Where are the electrons of the polonium atom?

The polonium atom has 84 electrons and a fixed nucleus, with H = Σᵢ(−½∇ᵢ² − 84/rᵢ) + W (continuum, nonrelativistic, atomic units), where W sums 1/rᵢⱼ over 3486 pairs. Let n count the electrons within R of the nucleus. Bound ⟨n⟩ in an exact ground state, of energy E, for R = 0.024, 0.083, 0.22, 0.67 and 3.6 bohr.

Bounds are rounded outwards (lower ones down, upper ones up). The gap and percentages come from the printed numbers.

The Hartree–Fock determinant [Xe] 4f¹⁴ 5d¹⁰ 6s² 6p⁴ ³P gives E ≤ −20676. So for any number t, a lower bound L on H + tn gives, in the ground state, t⟨n⟩ ≥ L − E ≥ L + 20676. Smearing the 84 electrons to Gaussians of width s lowers their repulsion, and their difference from a screening charge (charges q shaped like exp(−r²/a²)) has a positive Coulomb energy. Dropping that square gives Onsager's inequality W ≥ Σᵢu(rᵢ) − D, with u(r) = maxₛ[Σq erf(r/√(a² + s²))/r − 1/(√(2π)s)] and D = ΣΣqq′/√(π(a² + a′²)). That leaves independent electrons, whose lowest levels we add up. At t = 0, (q, a) = (3.9, 0.026), (15.8, 0.097), (36.9, 0.31), (25.6, 0.98) gives D ≤ 8134.24 (the unrounded sum of self-energies near 233, 1027, 1752, 267 and cross terms near 692, 522, 115, 2025, 463, 1037). At a few radii, with one term for each Gaussian and the smeared electron's self-energy last, adding the terms as rounded:

r | best s | u(r) | screened charge 84 − ru
0.01 | 0.013 | 146 + 182 + 134 + 29 − 31 = 460 | 79.4
0.03 | 0.017 | 108 + 176 + 134 + 29 − 23 = 424 | 71.3
0.1 | 0.037 | 38.9 + 130.6 + 128.9 + 29.4 − 10.8 = 317.0 | 52.3
0.3 | 0.088 | 13.0 + 52.6 + 99.9 + 28.5 − 4.5 = 189.5 | 27.2
1 | 0.31 | 3.90 + 15.80 + 36.85 + 21.28 − 1.29 = 76.54 | 7.5
3 | 1.2 | 1.30 + 5.26 + 12.29 + 8.48 − 0.33 = 27.00 | 3.0

Lower bounds on the filled levels of −½∇² − 84/r + u are 1s² −3082.46, 2s² −527.58, 2p⁶ −510.39, 3s² −129.17, 3p⁶ −120.53, 3d¹⁰ −103.94, 4s² −30.41, 4p⁶ −26.49, 4d¹⁰ −19.11, 4f¹⁴ −8.99, 5s² −5.95, 5p⁶ −4.53, 5d¹⁰ −2.13, 6s² −1.07, 6p⁴ −0.78, so E ≥ −12905.70 − 8134.24 ≥ −21040. That gap, 364 or 1.8% of the upper bound's size, gets divided by t, so t can't be small, while a large t distorts the atom.

The term tn is a barrier of radius R for t > 0, which bounds the count from below, and a well for t < 0, which bounds it from above. The screening is refitted each time. The table has the best t tried from a round series, and, if that gives information, a smaller and a larger one.

R | t | L | count
0.024 | 700 | −19699 | ≥ 1.3
0.024 | 1500 | −18329 | ≥ 1.5
0.024 | 3000 | −16330 | ≥ 1.4
0.024 | −700 | −22527 | ≤ 2.7
0.024 | −1500 | −24439 | ≤ 2.6
0.024 | −3000 | −28923 | ≤ 2.8
0.083 | 150 | −19595 | ≥ 7.2
0.083 | 300 | −18300 | ≥ 7.9
0.083 | 700 | −15811 | ≥ 6.9
0.083 | −150 | −22651 | ≤ 13.2
0.083 | −300 | −24462 | ≤ 12.7
0.083 | −700 | −30408 | ≤ 14.0
0.22 | 50 | −19698 | ≥ 19.5
0.22 | 100 | −18479 | ≥ 21.9
0.22 | 200 | −16631 | ≥ 20.2
0.22 | −50 | −22516 | ≤ 36.8
0.22 | −100 | −24183 | ≤ 35.1
0.22 | −200 | −28107 | ≤ 37.2
0.67 | 20 | −19893 | ≥ 39.1
0.67 | 50 | −18511 | ≥ 43.3
0.67 | 100 | −16925 | ≥ 37.5
0.67 | −20 | −22307 | ≤ 81.6
0.67 | −50 | −24510 | ≤ 76.7
0.67 | −100 | −28572 | ≤ 79.0
3.6 | 15 | −19959 | ≥ 47.8
3.6 | 30 | −19053 | ≥ 54.1
3.6 | 70 | −17094 | ≥ 51.1
3.6 | −700 | −79839 | ≤ 84.6 (no information)

For the barrier of height 1500 and radius 0.024, (q, a) = (3.7, 0.03), (15.8, 0.1), (37.1, 0.31), (25.7, 1) gives D ≤ 7963.36 and, per electron, the lower bounds 1s² −2063.30, 2p⁶ −468.02, 2s² −445.59, 3s² −112.08, 3p⁶ −110.45, 3d¹⁰ −106.07, 4s² −26.34, 4p⁶ −24.17, 4d¹⁰ −19.78, 4f¹⁴ −9.55, 5s² −5.09, 5p⁶ −4.11, 5d¹⁰ −2.30, 6s² −0.93, 6p⁴ −0.72, so H + tn ≥ −10365.24 − 7963.36 ≥ −18329. Hence ⟨n⟩ ≥ (−18329 + 20676)/1500 ≥ 1.5.

For the well of depth 1500 and radius 0.024, (q, a) = (4.8, 0.024), (15.6, 0.097), (36.4, 0.31), (25.7, 0.98) gives D ≤ 8438.42 and, per electron, the lower bounds 1s² −4257.15, 2p⁶ −600.67, 2s² −577.76, 3p⁶ −139.71, 3s² −138.58, 3d¹⁰ −100.26, 4s² −32.44, 4p⁶ −30.92, 4d¹⁰ −17.97, 4f¹⁴ −8.00, 5s² −6.22, 5p⁶ −5.28, 5d¹⁰ −1.75, 6s² −0.99, 6p⁴ −0.74, so H + tn ≥ −16000.52 − 8438.42 ≥ −24439. Hence ⟨n⟩ ≤ (−24439 + 20676)/(−1500) ≤ 2.6.

Taking the best rows, and that the count lies between 0 and 84:

R | subshells with ⟨r⟩ < R | determinant's count | certified count | enclosed charge 84 − ⟨n⟩
0.024 | 1s | 2.0 | 1.5 to 2.6 | 81.4 to 82.5
0.083 | 1s 2s 2p | 10.0 | 7.9 to 12.7 | 71.3 to 76.1
0.22 | 1s 2s 2p 3s 3p 3d | 27.7 | 21.9 to 35.1 | 48.9 to 62.1
0.67 | 1s 2s 2p 3s 3p 3d 4s 4p 4d 4f | 59.9 | 43.3 to 76.7 | 7.3 to 40.7
3.6 | 1s 2s 2p 3s 3p 3d 4s 4p 4d 4f 5s 5p 5d 6s 6p | 83.0 | 54.1 to 84.0 | 0.0 to 29.9

The intervals span 55%, 48%, 48%, 56% and 36% of the determinant's counts. On average at most 29.9 electrons lie beyond 3.6 bohr.